Four estimates tested against bounds for the transverse-field Ising model on a strip of three triangles

The bonds ⟨ij⟩ are 1–2, 1–3, 2–3, 2–4, 3–4, 3–5, 4–5. With Pauli matrices, H = Σ J ZᵢZⱼ − Σ h Xᵢ. On which side of the lowest eigenvalue E₀ do the usual estimates from three moments of a state φ fall?
  (a) J = −1; h = 1; φ is built from a configuration of lowest energy
  (b) J = 1; h = 2; φ is built from a configuration of lowest energy

Bounds are rounded outwards (lower ones down, upper ones up), while estimates and Ritz values are rounded to the nearest. Percentages come from the rounded numbers as printed.

(a) No off-diagonal element is positive, so by Perron–Frobenius some ground state is nonnegative and has every symmetry. Up to the site permutation (1 5)(2 4), and flipping all spins, the amplitudes (with their weights) are ψ₁ on ↑↑↑↑↑ (2), ψ₂ on ↓↑↑↑↑ (4), ψ₃ on ↑↓↑↑↑ (4), ψ₄ on ↑↑↓↑↑ (2), ψ₅ on ↓↓↑↑↑ (4), ψ₆ on ↓↑↓↑↑ (4), ψ₇ on ↓↑↑↓↑ (4), ψ₈ on ↓↑↑↑↓ (2), ψ₉ on ↑↓↓↑↑ (4), ψ₁₀ on ↑↓↑↓↑ (2). The weight w counts the configurations that share an amplitude. H is symmetric for the squared norm Σ wψ², and ⟨H⟩ = Σ wψ(Hψ)/Σ wψ². On the amplitudes, H acts as
  (Hψ)₁ = −7ψ₁ − 2ψ₂ − 2ψ₃ − ψ₄
  (Hψ)₂ = −ψ₁ − 3ψ₂ − ψ₅ − ψ₆ − ψ₇ − ψ₈
  (Hψ)₃ = −ψ₁ − ψ₃ − ψ₅ − ψ₇ − ψ₉ − ψ₁₀
  (Hψ)₄ = −ψ₁ + ψ₄ − 2ψ₆ − 2ψ₉
  (Hψ)₅ = −ψ₂ − ψ₃ − 2ψ₅ − ψ₆ − ψ₉
  (Hψ)₆ = −ψ₂ − ψ₄ − ψ₅ + ψ₆ − ψ₇ − ψ₁₀
  (Hψ)₇ = −ψ₂ − ψ₃ − ψ₆ + 2ψ₇ − ψ₉
  (Hψ)₈ = −2ψ₂ + ψ₈ − 2ψ₉ − ψ₁₀
  (Hψ)₉ = −ψ₃ − ψ₄ − ψ₅ − ψ₇ − ψ₈ + 3ψ₉
  (Hψ)₁₀ = −2ψ₃ − 2ψ₆ − ψ₈ + ψ₁₀

φ = (1, 0, 0, 0, 0, 0, 0, 0, 0, 0) has Hφ = (−7, −1, −1, −1, 0, 0, 0, 0, 0, 0) and H²φ = (54, 10, 8, 6, 2, 2, 2, 2, 2, 2). Its means of H, H² and H³ are −14/2, 108/2, −840/2, so its energy is η = −7, with variance σ² = 5 and third central moment κ = 28. In the span of φ and Hφ, the Ritz values are η + y ± √(y² + σ²) with y = κ/(2σ²), here −21/5 ± √(196/25 + 5) ≈ −7.783, −0.617, and φ's squared overlap with the lower state is p = [1 + y/√(y² + σ²)]/2 ≈ 0.891.

For any positive ψ, the lowest level is a weighted average of the entry-by-entry ratios Hψ/ψ, as the overlap of ψ with that nonnegative ground state shows. So the least ratio is a lower bound (Barta), while ⟨H⟩ is an upper bound. ψ = (48, 13, 9, 7, 5, 4, 3, 4, 3, 4) gives Hψ = (−387, −103, −72, −55, −39, −28, −23, −32, −19, −26), with ratios of about −8.06, −7.92, −8, −7.86, −7.8, −7, −7.67, −8, −6.33, −6.5. The least gives E₀ ≥ −129/16 = −8.0625, and ⟨H⟩ = (−37152 − 5356 − 2592 − 770 − 780 − 448 − 276 − 256 − 228 − 208)/(4608 + 676 + 324 + 98 + 100 + 64 + 36 + 32 + 36 + 32) = −8011/1001 ≤ −8.0029.

Hence −8.0625 ≤ E₀ ≤ −8.0029, a gap of 5.9% of the trial energy's depth below the best unsymmetrized configuration (at −7). Numerically (uncertified) E₀ ≈ −8.0106, so the lower bound has 87% of the slack.

Set against that enclosure, the estimates from φ (with the Ritz values and p unrounded) are
  Weinstein, η − σ: −9.236, below E₀
  Temple, η − σ²/(β − η) with the upper Ritz value for β: −7.783, above E₀
  Davidson, which multiplies the lower Ritz value's gain on η by 2 − p: −7.869, above E₀
  connected moments, η − σ⁴/κ: −7.893, above E₀
Temple's formula has returned the lower Ritz value, an upper bound: it needs a β that is at most the second level.

(b) Now
  (Hψ)₁ = 7ψ₁ − 4ψ₂ − 4ψ₃ − 2ψ₄
  (Hψ)₂ = −2ψ₁ + 3ψ₂ − 2ψ₅ − 2ψ₆ − 2ψ₇ − 2ψ₈
  (Hψ)₃ = −2ψ₁ + ψ₃ − 2ψ₅ − 2ψ₇ − 2ψ₉ − 2ψ₁₀
  (Hψ)₄ = −2ψ₁ − ψ₄ − 4ψ₆ − 4ψ₉
  (Hψ)₅ = −2ψ₂ − 2ψ₃ − ψ₅ − 2ψ₆ − 2ψ₉
  (Hψ)₆ = −2ψ₂ − 2ψ₄ − 2ψ₅ − ψ₆ − 2ψ₇ − 2ψ₁₀
  (Hψ)₇ = −2ψ₂ − 2ψ₃ − 2ψ₆ − 5ψ₇ − 2ψ₉
  (Hψ)₈ = −4ψ₂ − ψ₈ − 4ψ₉ − 2ψ₁₀
  (Hψ)₉ = −2ψ₃ − 2ψ₄ − 2ψ₅ − 2ψ₇ − 2ψ₈ − 3ψ₉
  (Hψ)₁₀ = −4ψ₃ − 4ψ₆ − 2ψ₈ − ψ₁₀

φ = (0, 0, 0, 0, 0, 0, 1, 0, 0, 0) has Hφ = (0, −2, −2, 0, 0, −2, −5, 0, −2, 0) and H²φ = (16, 8, 12, 16, 16, 16, 41, 16, 20, 16). Its means of H, H² and H³ are −20/4, 164/4, −1268/4, so η = −5, with σ² = 16 and κ = 48. The Ritz values are −7/2 ± √(9/4 + 16) ≈ −7.772, 0.772, and p ≈ 0.676.

ψ = (20, 29, 36, 46, 34, 43, 58, 44, 57, 42) gives Hψ = (−212, −311, −386, −486, −364, −461, −620, −472, −607, −446), with ratios of about −10.6, −10.72, −10.72, −10.57, −10.71, −10.72, −10.69, −10.73, −10.65, −10.62. The least gives E₀ ≥ −118/11 ≥ −10.7273, and ⟨H⟩ = (−8480 − 36076 − 55584 − 44712 − 49504 − 79292 − 143840 − 41536 − 138396 − 37464)/(800 + 3364 + 5184 + 4232 + 4624 + 7396 + 13456 + 3872 + 12996 + 3528) ≤ −10.6789.

Hence −10.7273 ≤ E₀ ≤ −10.6789, a gap of 0.63% of the trial energy's depth below the best unsymmetrized configuration (at −3). Numerically E₀ ≈ −10.6792, so the lower bound has over 99% of the slack.

Set against that enclosure, the estimates from φ (with the Ritz values and p unrounded) are
  Weinstein: −9.000, above E₀
  Temple: −7.772, above E₀
  Davidson: −8.671, above E₀
  connected moments: −10.333, above E₀
Weinstein's interval η ± σ always holds some level, but here not the lowest.